The ground-state spin of Cr₁₁ as a polyhedron of 3 triangles, 3 quadrilaterals and 3 pentagons

All 11 sites are Cr³⁺ (s = 3/2). H = Σ J Sᵢ·Sⱼ over 18 bonds (model values, cm⁻¹):
J = 16 on 1–2, 1–8, 2–3, 2–6, 3–4, 4–5, 5–6, 5–10, 6–7, 7–8, 7–11, 10–11
J = 8 on 1–9, 3–9, 4–9, 8–9, 9–10, 9–11
Without diagonalizing, which total spin from 1/2 to 33/2 has the least energy E(S)? M is the total Sᶻ.

Bounds are rounded outwards (lower ones down, upper ones up). Differences and the percentage come from the printed bounds.

Lieb–Mattis fails on the loop 1–8–9–1, with its 3 antiferromagnetic bonds. A best collinear state turns 2, 5, 7, 9 down and frustrates 1–8, 3–4, 10–11, for an energy −540 + 2×108 = −324 and |M| = 9/2. Others tie with it at |M| = 3/2.

S(A) sums the spins on the sites A, and a ⊗ b → c gives the sizes of two spins and of their sum. In a coupled state Sᵢ acts as gᵢS(A) (projection theorem), with g = 1 at first. Joining A to B adds the energy K times the product S(A)·S(B), where K = Σ J gᵢgⱼ over the bonds between them:
  Align S(1,10) to 3: g = 1/2.
  Align S(2,5,9) to 9/2: g = 1/3.
  Align S(8,11) to 3: g = 1/2.
  S₃ with S₄, 3/2 ⊗ 3/2 → 2: product (6 − 3.75 − 3.75)/2 = −0.75, K = 16, energy −12; g scales by 1/2 and 1/2.
  S₇ with S(8,11), 3/2 ⊗ 3 → 3/2: product (3.75 − 3.75 − 12)/2 = −6, K = 2×16×(1/2) = 16, energy −96; g scales by (3.75 − 6)/3.75 = −3/5 and 8/5.
  S(1,10) with S(7,8,11), 3 ⊗ 3/2 → 3/2: product (3.75 − 12 − 3.75)/2 = −6, K = 2×16×(1/2)×(4/5) = 12.8, energy −76.8; g scales by (12 − 6)/3.75 = 8/5 and −3/5.
  S(1,7,8,10,11) with S₆, 3/2 ⊗ 3/2 → 3: product (12 − 3.75 − 3.75)/2 = 2.25, K = 16×(9/25) = 5.76, energy 12.96; g scales by 1/2 and 1/2.
  S(1,6,7,8,10,11) with S(3,4), 3 ⊗ 2 → 5: product (30 − 12 − 6)/2 = 6, K = 0, energy 0; g scales by (12 + 6)/30 = 3/5 and 2/5.
  S(1,3,4,6,7,8,10,11) with S(2,5,9), 5 ⊗ 9/2 → 1/2: product (0.75 − 30 − 24.75)/2 = −27, K = 2×16×(6/25)×(1/3) + 2×8×(6/25)×(1/3) + 2×16×(1/5)×(1/3) + 2×8×(1/5)×(1/3) + 2×16×(3/10)×(1/3) + 2×8×(−18/125)×(1/3) = 9.472, energy −255.744.
So min E ≤ −12 − 96 − 76.8 + 12.96 − 255.744 = −427.584, with S = 1/2. A matrix-product state certifies E(1/2) ≤ −482.31. Any sector with a lower bound above that is out.

Split H − 78M into solvable pieces, whose minima add up to a lower bound. M′ is a piece's own M:
  8 S₁·S₂ − 16M′ is least at 3/2 ⊗ 3/2 → 1: 8×(−2.75) − 16×1 = −38; likewise S₂·S₃, S₄·S₅, S₅·S₁₀, S₇·S₈ and S₇·S₁₁
  8 S₁·S₈ − 16M′ is least at 3/2 ⊗ 3/2 → 1: 8×(−2.75) − 16×1 = −38; likewise S₃·S₄ and S₁₀·S₁₁
  13 S₂·S₆ − 26M′ is least at 3/2 ⊗ 3/2 → 1: 13×(−2.75) − 26×1 = −61.75; likewise S₅·S₆ and S₆·S₇
  8 S₂·S(1,3) − 20M′ is least at 3/2 ⊗ 3 → 3/2: 8×(−6) − 20×(3/2) = −78; likewise S₅·S(4,10) and S₇·S(8,11)
  3 S₆·S(2,5,7) is least at 3/2 ⊗ 9/2 → 3: 3×(−8.25) = −24.75
  4 S(1,8,9)² − 26M′ is least at spin 5/2: 4×8.75 − 26×(5/2) = −30; likewise S(3,4,9)² and S(9,10,11)²
Bonds in several pieces get their full J: 2×8 = 16 on 1–2, 1–8; 13 + 3 = 16 on 2–6 (and bonds equivalent by symmetry). The pieces' fields total 26 + 20 + 2×16 = 78 on 1…5, 7, 8, 10, 11; 3×26 = 78 on 6, 9. Subtract the squares' s(s+1) terms, 135. The sum is −6×38 − 3×38 − 3×61.75 − 3×78 − 24.75 − 3×30 − 135 = −1011, so at M = S, E(S) ≥ −1011 + 78S. That reaches −482.31 at S ≈ 6.78, and excludes S ≥ 15/2.

A moment bound minimizes ⟨H⟩ requiring only ⟨O†O⟩ ≥ 0 for spin polynomials O of a given degree (at degree 3, scalars and vectors on connected sites), and that S² acts as S(S+1) in the moments used. Optimality adds two facts about a sector's lowest state: ⟨[H, Sᵢ·Sⱼ×Sₖ]⟩ = 0, and ⟨[O, [H, O]]⟩ ≥ 0 for O = Σ c Sᵢ·Sⱼ. Certified bounds on E(S) (costs are for S = 1/2), with a dash where one wasn't run:
S | multiplets | degree 1 (13 moments, <0.1 s) ≥ | degree 2 (296, 0.5 s) ≥ | + optimality (296, 0.4 s) ≥ | + degree 3 (1657, 4 s) ≥ | trial ≤
1/2 | 29,150 | −636.34 | −498.05 | −495.94 | −489.39 | −482.31
3/2 | 52,844 | −634.07 | −491.76 | −489.58 | −483.30 | −479.29
5/2 | 67,232 | −623.55 | −477.91 | – | – | –
7/2 | 71,060 | −604.47 | −456.14 | – | – | –
9/2 | 65,680 | −575.70 | −425.90 | – | – | –
11/2 | 54,220 | −538.81 | −387.38 | – | – | –
13/2 | 40,348 | −495.21 | −341.29 | – | – | –
The spins not listed are already excluded.

Degree 1 removes none; degree 2 removes S = 5/2 to 13/2; optimality removes none; degree 3 removes none. E(1/2) is enclosed to 7.08 cm⁻¹ (1.5% of 482.31). The bounds don't decide between S = 1/2 and 3/2. The trial energy for S = 3/2 is 3.02 cm⁻¹ above that for 1/2, and E(3/2) is enclosed to 4.01.

Uncertified, symmetrized ⟨Sᵢ·Sⱼ⟩ at S = 1/2 in the last relaxation (trial state in brackets), for one bond of each symmetry class: −2.48 (−2.46) on 1–2, −2.04 (−1.94) on 1–8, −1.15 (−1.15) on 1–9, −2.05 (−2.03) on 2–6.